Effective mass along ∇x from the ground state's density, in a centred rectangular lattice with plane group c2mm

In the infinite continuum, H = −∇² + (∇²√ρ)/√ρ has ground state √ρ, where

ρ = 1 − 0.6 C₁ − 0.2 C₂
C₁ = cos x cos y
C₂ = cos 2y

The coordinates are the phases of the reciprocal basis vectors, in which ∇² = ∂x² + 0.75∂y². For small k along ∇x the lowest band is φ|k|². Bound φ = m/m*, which is also a mean-field condensate's superfluid fraction at this density.

Bounds are rounded outwards (lower ones down, upper ones up). Percentages come from the printed numbers.

For periodic u, the state √ρ exp(iκ(x + u)) has energy κ²J, where J = ⟨ρ|∇(x + u)|²⟩ is a mean over the cell. The best u is exact to order κ², so φ = min J. Subdivision and a term-by-term estimate prove 0.2 ≤ ρ ≤ 1.43, so φ ≥ 0.2. By Cauchy–Schwarz, any conserved current also gives a lower bound. A uniform one gives φ ≥ 1/⟨1/ρ⟩ ≥ 0.81, and straight streamlines (Leggett) the mean of each line's harmonic mean, φ ≥ 0.88. At fixed x, ρ averages to 1, so no u(x) improves on φ ≤ 1.

Any u has a residual r = ∇·ρ∇(x + u), and correcting it would lower J by exactly ⟨r (−∇·ρ∇)⁻¹ r⟩. Replacing ρ there by its extremes puts the minimum between J − R/0.2 and J − R/1.43, where R = ⟨r (−∇²)⁻¹ r⟩. These four waves are needed, with −∇²f = tf:

wave | t | mean square
f₁ = sin x cos y | 1.75 | 1/4
f₂ = sin 2x | 4 | 1/2
f₃ = sin 2x cos 2y | 7 | 1/4
f₄ = sin x cos 3y | 7.75 | 1/4

∇x·∇C₁ = −f₁ and ∇x·∇C₂ = 0. So u = 0 has r = 0.6 f₁ and R = 0.6²×(1/4)/1.75 ≈ 0.05143, giving 0.742 ≤ φ ≤ 0.965, which gains nothing from below. Next vary u in f₁.

−∇·(C₁∇f₁) = (1/2) f₂ + (7/8) f₃
−∇·(C₂∇f₁) = (1/8) f₁ + (13/8) f₄

With coefficient c₁, J = 1 − 0.3 c₁ + 0.43125 c₁². Near its minimum, u = 0.35 f₁ has J ≈ 0.9478 and
r = −0.00375 f₁ + 0.105 f₂ + 0.18375 f₃ + 0.11375 f₄.
Then R ≈ 0.00300338 (45.89% from f₂, 40.15% from f₃, 13.90% from f₄ and the rest from f₁), so 0.932 ≤ φ ≤ 0.946. The best u has the symmetry of ∇x·∇ρ, and all such waves up to a cutoff give:

symmetrized waves in u | J ≤ | φ ≥ | φ ≤ | width/(1 − φ) | time
1 with t ≤ 1.75 | 0.948 | 0.933 | 0.946 | 23% | 1 ms
3 with t ≤ 7 | 0.9449 | 0.9398 | 0.9442 | 7.8% | 0.8 ms
8 with t ≤ 16 | 0.94357 | 0.94325 | 0.94353 | 0.50% | 0.7 ms
18 with t ≤ 39 | 0.943477 | 0.943462 | 0.943475 | 0.023% | 0.7 ms
40 with t ≤ 87.75 | 0.94347179 | 0.94347158 | 0.94347176 | 0.00032% | 0.9 ms

So 1.05991513 ≤ m*/m ≤ 1.05991534. Second order in ρ − 1 gives 1 − 0.05143, which is provably too high, by about 9.0% of 1 − φ. Along ∇y, φ lies in [0.9264, 0.9265], so that direction is heavier.

Changing the modulation gives:

ρ | second order | certified φ
1 − 0.3 C₁ − 0.1 C₂ | 0.9871 | [0.9868, 0.9869]
1 + 0.3 C₁ + 0.1 C₂ | 0.9871 | [0.9870, 0.9871]
1 − 0.2 C₂ | 1 | 1
1 − 0.6 C₁ | 0.9486 | [0.9457, 0.9458]